Bottom of the lowest band, from local energies, in a hexagonal lattice with space group P6₃/mmc

A particle in the infinite continuum has H = −∇² + V, where

V = 3 C₁ + 2 C₂
C₁ = [sin x − sin y − sin(x − y)] sin z
C₂ = cos(2x − y) + cos(x − 2y) + cos(x + y)

The coordinates are the phases bᵢ·r of the cell's reciprocal basis, so ∇² = ∂x² + ∂x∂y + ∂y² + 1.5∂z², with energies in units of ħ²b₁²/2m. Reciprocal vectors G = (h, j, l) have integer entries, and |G|² = h² + hj + j² + 1.5l². Bound the least energy E₀, which is measured from V's mean.

Bounds are rounded outwards (lower ones down, upper ones up). Percentages come from the printed numbers.

Term by term V ≥ −(3×3 + 2×3) = −15, and subdividing the cell proves V ≥ v = −5.19. To improve on E₀ ≥ −5.19, write H = (∇ + ∇S)†·(∇ + ∇S) + ε, with S real and periodic. Here ε = V + ∇²S − |∇S|² is the local energy of exp(−S). The first term is nonnegative and annihilates exp(−S), so min ε ≤ E₀ ≤ max ε (Barta).

Build S from C₁ and C₂. Each symmetrized wave C below has −∇²C = tC, so its coefficient in ∇Cᵢ·∇Cⱼ is that in CᵢCⱼ times (tᵢ + tⱼ − t)/2.

wave | t | size at most
C₁ | 2.5 | 3
C₂ | 3 | 3
C₃ = cos x + cos y + cos(x − y) | 1 | 3
C₄ = cos 2x + cos 2y + cos(2x − 2y) | 4 | 3
C₅ = [sin 2x − sin 2y − sin(2x − 2y)] sin z | 5.5 | 3
C₆ = cos 2z | 6 | 1
C₇ = [cos x + cos y + cos(x − y)] cos 2z | 7 | 3
C₈ = [sin(3x − 2y) − sin(3x − y) + sin(2x − 3y) − sin(2x + y) − sin(x − 3y) + sin(x + 2y)] sin z | 8.5 | 6
C₉ = cos 3x + cos 3y + cos(3x − 3y) | 9 | 3
C₁₀ = [cos(2x − y) + cos(x − 2y) + cos(x + y)] cos 2z | 9 | 3
C₁₁ = [cos 2x + cos 2y + cos(2x − 2y)] cos 2z | 10 | 3
C₁₂ = cos(4x − 2y) + cos(2x − 4y) + cos(2x + 2y) | 12 | 3

C₁² = 3/4 − (1/2) C₃ + (1/2) C₂ − (1/4) C₄ − (3/4) C₆ + (1/2) C₇ − (1/2) C₁₀ + (1/4) C₁₁, so |∇C₁|² = 15/8 − C₃ + (1/2) C₂ − (1/8) C₄ + (3/8) C₆ − (1/2) C₇ + C₁₀ − (5/8) C₁₁
C₁C₂ = C₁ − C₅ − (1/2) C₈, so ∇C₁·∇C₂ = (3/2) C₁ + (3/4) C₈
C₂² = 3/2 + C₂ + C₉ + (1/2) C₁₂, so |∇C₂|² = 9/2 + (3/2) C₂ − (3/2) C₉ − (3/2) C₁₂

For S = s₁C₁ + s₂C₂, ε has mean −1.875 s₁² − 4.5 s₂², and its terms include C₁ times 3 − 2.5 s₁ − 3 s₁s₂ and C₂ times 2 − 3 s₂ − 0.5 s₁² − 1.5 s₂².

The coefficients 1.2 and 2/3 would make ∇²S cancel V. Tuned for a term-by-term estimate, S = 0.36 C₁ + 0.5 C₂ gives
ε = −1.368 + 1.56 C₁ + 0.0602 C₂ + 0.1296 C₃ + 0.0162 C₄ − 0.0486 C₆ + 0.0648 C₇ − 0.27 C₈ + 0.375 C₉ − 0.1296 C₁₀ + 0.081 C₁₁ + 0.375 C₁₂.
The waves add up to at most 10.043 in size, so E₀ ≥ −11.42, which is no better than v.

Tuned for the true minimum, S = 0.61 C₁ + 0.33 C₂ gives
ε = −1.1877375 + 0.8711 C₁ + 0.6606 C₂ + 0.3721 C₃ + 0.0465125 C₄ − 0.1395375 C₆ + 0.18605 C₇ − 0.30195 C₈ + 0.16335 C₉ − 0.3721 C₁₀ + 0.2325625 C₁₁ + 0.16335 C₁₂.
At (0, π, π/2), ε ≈ −2.50, and subdivision proves −2.66 ≤ ε ≤ 6.9 everywhere.

Since min ε is concave in S, it can be maximized numerically, and then proved by subdivision. The listed waves join S in order of their terms' sizes in the last ε above. The shortfall is measured from the upper end of −1.9768 ≤ E₀ ≤ −1.9767, which Ritz's method and a Schur complement give in 787 fully symmetric functions (the ground state is positive, so it has that symmetry).

waves in S | rounded coefficients of C₁, C₂ | E₀ ≥ | relative shortfall | time
C₁ and C₂ | 0.61, 0.33 | −2.654 | 34% | 0.4 s
+ C₃, C₈ | 0.62, 0.35 | −2.581 | 31% | 2.1 s
+ C₇, C₁₀, C₁₁ | 0.69, 0.35 | −2.392 | 21% | 0.6 s
+ C₄, C₅, C₆, C₉, C₁₂ | 0.68, 0.39 | −2.161 | 9.3% | 0.7 s
+ 12 more from the previous row's ε | 0.71, 0.40 | −2.042 | 3.3% | 1.2 s

Add one wave to C₁ and C₂ and optimize again, for six of the ten others. C₇ with a rounded coefficient of 0.011 gives E₀ ≥ −2.602 (removing 7.7% of the shortfall), C₈ with −0.0041 gives −2.615 (5.8%), C₉ with 0.0037 gives −2.622 (4.7%), C₁₀ with −0.017 gives −2.558 (14%) and C₁₁ with −0.0053 gives −2.630 (3.5%). C₃ removes little or nothing.

Second-order perturbation theory gives −3²×(3/4)/2.5 − 2²×(3/2)/3 ≈ −4.700, which is provably too low, by about 138% of |E₀|.